Onsager's bound for 150 ions in a quartic trap

150 classical point ions move in three dimensions, each of charge q = 1. A pair at distance r has the energy qq′/r, and the trap gives each particle ρ⁴/4 + 4ρ²/2, where ρ is its distance from the centre. Enclose the lowest energy E₀.

Bounds are rounded outwards (lower ones down, upper ones up). Gaps come from the printed bounds.

Onsager's idea is to smear each charge over a ball of radius a. By Newton's theorem that can only lower the repulsions, and it adds the self-energy 3q²/(5a). The result is a charged fluid, whose energy is convex in its density, so it can't lie below the fluid's equilibrium.

Averaging over the ball takes ρ² to ρ² + (3/5)a² and ρ⁴ to ρ⁴ + 2a²ρ² + (3/7)a⁴. With a = 0.46 (the best in a scan by steps of 0.01), a ball in the well W = ρ⁴/4 + 3.7884ρ²/2 thus has the true trap energy plus 0.245285. In equilibrium Gauss's law puts the charge y = ρ²W′ = ρ⁵ + 3.7884ρ³ within ρ, so the fluid runs from ρ = 0 to R = 2.47381, where y = 150. Its energy ∫ (y/ρ + W) dy is the rise of 0.694444ρ⁹ + 6.0885ρ⁷ + 12.9168ρ⁵ between them, which is 7058.2830 with the unrounded edges and coefficients. Correcting 150 trap energies, and removing 150 self-energies of 1.30435, gives E₀ ≥ 6825.83. These other radii do worse:
a | coefficient of ρ²/2 | outer edge | self-energy | lower bound
0.16 | 3.9744 | 2.463 | 3.75 | 6548.1
0.26 | 3.9324 | 2.465 | 2.3077 | 6744.2
0.36 | 3.8704 | 2.469 | 1.6667 | 6810.6
0.56 | 3.6864 | 2.48 | 1.0714 | 6812.4
0.66 | 3.5644 | 2.487 | 0.9091 | 6779.5
0.86 | 3.2604 | 2.505 | 0.6977 | 6671.1
In every row, the inner edge is 0.

The best of 177 numerical descents gives 6825.83 ≤ E₀ ≤ 6832.27. Its particles lie at these ρ:
fluid | crystal | 2a | median distance to the nearest particle
0.00–2.47 | 4 at 0.61–0.62, 35 at 1.40–1.51, 111 at 2.13–2.20 | 0.92 | 0.74

Overlapping balls account for 15.2% of the gap (uncertified, from unrounded values): 493 pairs within 0.92, the closest at 0.71. The rest is the smeared crystal's energy above the fluid's. Relative to the correlation energy, 290.7, by which the crystal undercuts the 7123.00 of a fluid in the true trap, the gap is 2.2%.